The dipole moment μ_z of maltol from energy bounds alone

Maltol, C₆H₆O₃, has the SMILES Cc1occc(=O)c1O, whose order numbers its heavy atoms. Its heavy atoms are held planar, with these (x, y, z) in Å and their images under x → −x: C1 (0, 0.49, −2.22), C2 (0, 0.03, −0.80), O3 (0, −1.33, −0.67), C4 (0, −1.89, 0.56), C5 (0, −1.18, 1.71), C6 (0, 0.26, 1.66), O7 (0, 1.05, 2.62), C8 (0, 0.82, 0.30), O9 (0, 2.17, 0.25), H on C1 (0, 1.58, −2.26), H on C1 (0.88, 0.12, −2.76), H on O9 (0, 2.43, 1.20). The other hydrogens lie on the outer bisectors, with C–H = 1.09 Å. π means odd in x. Ĥ is the Coulomb Hamiltonian of 10 of its 12 valence π electrons (56 electrons in all are frozen) in 8 orbitals: π₂² π₃² π₄² π₅² π₆² of Hartree–Fock (RHF) in 6-31G, and the lowest 3 of the 4 virtual π combinations closest to the STO-3G space. Its rounded integrals define a finite-basis problem, not the continuum one. Energies are in mEh, with totals counted from E(RHF) = −455.056 Eh. The Fock levels are π₂ −597 (43% on O9), π₃ −577 (44% on C1), π₄ −532 (34% on O7), π₅ −396 (40% on C5), π₆ −341 (27% on C8), π₇ 134 (30% on C6), π₈ 209 and π₉ 383 (31% on C6). Percentages are uncertified weights of orbitals on atoms and, below, of vectors in excitations i → a of the RHF determinant (only the largest are listed).

ψ is the lowest of 1176 ¹A′ states (in Cs), and A is the dipole moment μ_z, Σqz over all charges q, about the centre of nuclear charge (in D). Operators are projected on these states. Enclose ⟨A⟩ in ψ from the concavity of the lowest energy of Ĥ + λA, using a sharp floor under the second level and these trial states, found anew at each λ in fixed orbitals: Ritz vectors in the Hartree–Fock determinant's Krylov spaces. Bounds are rounded outwards. Widths are taken from the printed bounds; other table entries, intermediate steps and diagnostics use unrounded values.

As exceptions, the worked example's bounds on ⟨A⟩, its δ, each λ* and ratios quoted in the text come from the printed numbers. The Ritz bound U is rounded up, and Temple's L down.

Shell by shell, RHF gives −6.251 (frozen electrons) − 2×0.470 (π₂) + 2×10.259 (π₃) − 2×4.866 (π₄) − 2×3.183 (π₅) + 2×0.376 (π₆) ≈ −2.02. A's spectrum lies between A₋ = −53.9 and A₊ = 32. With ψ as a trial state, the lowest ¹A′ level of Ĥ + λ(A + 2) obeys E₀(λ) ≤ E₀(0) + λ(⟨A⟩ + 2). So ⟨A⟩ is enclosed by a Ritz bound U ≥ E₀(0) and Temple's L = E − σ²/(β − E) ≤ E₀(±λ), where E and σ are a trial state's mean energy and spread. β is the second level (at λ = 0, 68% π₆ → π₇) rounded down, and is proved by an untimed Cholesky factorization after lifting the lowest state. λ is in mEh per D.

Krylov 6 (6 functions) has U = −66.111. At λ = 2, L = −64.6630 − 11.185²/(206 + 64.6630) ≈ −65.126, so ⟨A⟩ ≥ −2 + (−65.126 + 66.111)/2 ≈ −1.6. At λ = −2, L = −68.4845 − 14.048²/(216 + 68.4845) ≈ −69.179, so ⟨A⟩ ≤ −2 + (−66.111 + 69.179)/2 ≈ −0.4.
λ | E | σ | β | L | ⟨A⟩
−10 | −86.418 | 18.3 | 211 | −87.548 | ≤ 0.2
−5 | −73.685 | 15.7 | 220 | −74.524 | ≤ −0.3
−2 | −68.485 | 14.0 | 216 | −69.179 | ≤ −0.4
−1 | −67.185 | 13.4 | 214 | −67.826 | ≤ −0.2
−0.5 | −66.620 | 13.1 | 213 | −67.232 | ≤ 0.3
0 | −66.111 | 12.7 | 211 | −66.697 | –
0.5 | −65.661 | 12.4 | 210 | −66.216 | ≥ −2.3
1 | −65.269 | 12.0 | 209 | −65.793 | ≥ −1.7
2 | −64.663 | 11.2 | 206 | −65.126 | ≥ −1.6
5 | −64.313 | 9.16 | 195 | −64.636 | ≥ −1.8
10 | −68.895 | 12.9 | 171 | −69.588 | ≥ −2.4

Summed over excited states, the uncertified curvature −E₀″(0) is χ = 2×3.70²/278 (68% π₆ → π₇) + 2×3.74²/388 (27% π₅ → π₈) + 2×1.70²/450 (15% π₄ → π₈) + 2×1.89²/506 (29% π₂ → π₇) + … ≈ 0.230. If the uncertainty δ = U − L(0) = 0.586 and χ stayed constant, ±λ would give a width of 2δ/λ + χλ, which is least, 1.0, at λ* = √(1.172/0.230) ≈ 2.3. Of the actual 1.2, rounding aside, about 44% comes from curvature, 41% from the errors of L and the rest from the error of U. Upper bounds E cannot replace L: doing so at λ = ±0.05 would claim [−1.0468, −1.0352], and miss the true −1.0260.

For each trial space, trying round λ in a range set by λ*, the excitation gap and A's spread, and with the width in units of 0.993, the distance from RHF's −2.019 to the uncertified true −1.026:
trial | dimension | ms each | δ | λ* | best λ tried | lower | upper | width
RHF | 1 | <0.1 | 250 | 47 | 10, −20 | −37 | 26 | 63
Krylov 2 | 2 | 5 | 33 | 17 | ±10 | −7 | 5 | 12
Krylov 4 | 4 | 10 | 3.2 | 5.3 | ±5 | −2.2 | 0.5 | 2.7
Krylov 6 | 6 | 13 | 0.59 | 2.3 | ±2 | −1.6 | −0.4 | 1.2
Krylov 8 | 8 | 19 | 0.11 | 0.98 | ±1 | −1.25 | −0.79 | 0.46
Krylov 12 | 12 | 28 | 0.0022 | 0.14 | ±0.1 | −1.060 | −0.991 | 0.069
Krylov 16 | 16 | 39 | 3.4×10⁻⁵ | 0.017 | ±0.02 | −1.0301 | −1.0220 | 0.0082

From Krylov 6 to Krylov 16, δ shrinks 17000-fold and the width 150-fold. The RHF value, −2.01898, is first excluded by Krylov 6, and Krylov 16 proves that correlation in this space raises ⟨A⟩ by 0.9888 to 0.9970 D. ⟨A⟩ is negative, as Krylov 6 is the first to prove. Of the uncertified shift, 0.993, changes of occupation (chiefly π₅ −0.063, π₆ −0.064, π₇ +0.083, π₈ +0.060 and π₉ +0.034) supply −0.094. The other 1.087 is off-diagonal, A_pq times the density matrix, with its largest terms from π₆–π₇ (2×3.95×0.0587 ≈ 0.46), π₅–π₇ (2×1.16×0.0514 ≈ 0.12) and π₃–π₄ (2×4.73×0.0118 ≈ 0.11).